Is there a gap in a qubit chain with the move 1001 ↔ 1100?

Each site of an infinite chain has the states |0⟩, |1⟩, and H = Σhᵢ, where hᵢ acts on 4 consecutive sites as P₁ + P₂, with orthogonal projectors on
P₁: 2|1001⟩ − |1100⟩
P₂: the span of |1110⟩, |1111⟩
Bound Δ, the infimum of the positive spectrum over all finite defects and domain walls between zero-energy states.

All bounds are rounded outwards (lower ones down, upper ones up). The percentage width comes from the printed bounds.

The moves conserve the count N(1). Up to period 3, the repeating patterns on which no term acts are 0, 01 and 011.

Upper bounds. H maps a finite defect in such patterns only to other shapes and positions of it, and any positive level among these is at least Δ. A search of thousands of defects for low levels gave these examples:
- …000 11 000… and …000 1001 000… form a closed class, which stays in place. On it 5H = [[1,−2], [−2,4]]. Here there is 1 zero mode, and the next level is 1.
- …000 110 0101…, …000 1001 1010… and …000 11100 0101… form a closed class, which stays in place. On it 5H = [[5,−2,−2], [−2,4,0], [−2,0,6]]. Here the lowest level is 2/5.
- …000 111 000…, …000 11001 000…, …000 10011 000…, …000 1001001 000… and …000 1100001 000… form a closed class, which stays in place. On it 5H = [[6,−2,0,0,0], [−2,5,−2,0,0], [0,−2,5,−2,0], [0,0,−2,8,−2], [0,0,0,−2,1]]. Here the lowest level is at most 0.0769457, a root of 625x⁴ − 2500x³ + 3025x² − 1050x + 64.

On 5 sites, h₁+h₂ splits the strings on which it acts into connected classes:
01001 01100 (and 1 more with this spectrum): [[4,−2], [−2,1]]/5, eigenvalues 0, 1
01110 (and 2 more with this spectrum): 1
10011 11001 11100: [[4,−2,0], [−2,5,−2], [0,−2,6]]/5, eigenvalues 2/5, 1, 8/5
11110 (and 1 more with this spectrum): 2

On 7 sites, h₁+h₂+h₃+h₄ has these lowest classes:
0001001 0001100 (and 9 more with this spectrum): [[4,−2], [−2,1]]/5, eigenvalues 0, 1
0001110 (and 13 more with this spectrum): 1
0010011 0011001 0011100 (and 3 more with this spectrum): [[4,−2,0], [−2,5,−2], [0,−2,6]]/5, eigenvalues 2/5, 1, 8/5
0100111 0110011 0111001 0111100: [[4,−2,0,0], [−2,5,−2,0], [0,−2,10,−2], [0,0,−2,11]]/5, characteristic polynomial 125x⁴ − 750x³ + 1535x² − 1230x + 304, eigenvalues 0.443, 1.18, 1.82, 2.56
1001001 1001100 1100001 1100100 1110000: [[8,−2,−2,0,0], [−2,5,0,−2,0], [−2,0,1,0,0], [0,−2,0,5,−2], [0,0,0,−2,6]]/5, characteristic polynomial (x − 1)(625x⁴ − 2500x³ + 3025x² − 1050x + 64), eigenvalues 0.0769, 0.445, 1, 1.55, …
1001110 1100110 1110010 1111000: [[9,−2,0,0], [−2,5,−2,0], [0,−2,10,−2], [0,0,−2,11]]/5, characteristic polynomial (x − 2)(25x³ − 125x² + 187x − 79), eigenvalues 0.716, 1.72, 2, 2.56
1001111 1100111 1110011 1111001 1111100: [[9,−2,0,0,0], [−2,5,−2,0,0], [0,−2,10,−2,0], [0,0,−2,15,−2], [0,0,0,−2,16]]/5, characteristic polynomial 625x⁵ − 6875x⁴ + 28825x³ − 57025x² + 52306x − 17128, eigenvalues 0.720, 1.82, 2.09, 2.81, …

Lower bounds. Let εₘ be the least nonzero level of m consecutive terms with open ends. Terms more than 3 apart commute, so their products are ≥ 0, and ‖h‖ ≤ 1. Squaring the block and adding its translates, as Knabe did, then gives Δ ≥ (mεₘ − 3²)/(m − 3), which no length below makes positive. More flexibly, a semidefinite program makes Σᵢⱼhᵢhⱼ/(m − |i − j|) − γΣhᵢ/m + Y⊗1 − 1⊗Y ≥ 0 on the block, where Y acts on the excited states of m − 1 terms, within each class of strings that they connect. Over all translates Y cancels and only distant products are missing, so H² ≥ γH and Δ ≥ γ.
m | largest matrix | εₘ ≥ | in the class of | unknowns in Y | γ | seconds
4 | 5 | 0.0769 | 1001001 | 39 | fails (≈ −0.84) | 0.06
5 | 9 | 0.0769 | 01001001 | 110 | fails (≈ −0.79) | 0.1
6 | 14 | 0.0769 | 001001001 | 291 | fails (≈ −0.79) | 0.2
7 | 20 | 0.0769 | 0001001001 | 747 | 0.0564 | 3
8 | 28 | 0.0769 | 00001001001 | 1894 | 0.0769455 | 8
9 | 48 | 0.0769 | 000001001001 | – | not run | 0.7

What mattered at m = 8. Each version of that inequality is limited by a worst block state (uncertified), whose products at distance 0, 1, … add up to about the best γ, in units of its energy. With Y = 0 it has 14, 8, 10, 21, 19, 10, 7, 11% of its energy on successive terms (averaged over degenerate states), whereas Y forces equal shares.
version | % of its energy in the leading parts of h | products by distance | γ
Y = 0 | P₁: 100, the rest: <1 | 1.000, −0.045, ≈0, −1.404, ≈0, ≈0, ≈0, ≈0 | none
no products beyond distance 3 | P₁: 99, P₂: 1 | 1.000, −0.209, 0.001, −0.819 | none
full | P₁: 99, P₂: 1 | 1.0000, −0.0883, ≈0, −0.8348, ≈0, ≈0, ≈0, ≈0 | 0.0769455

So 0.0769455 ≤ Δ ≤ 0.0769457, a width of under 0.001% of the upper bound.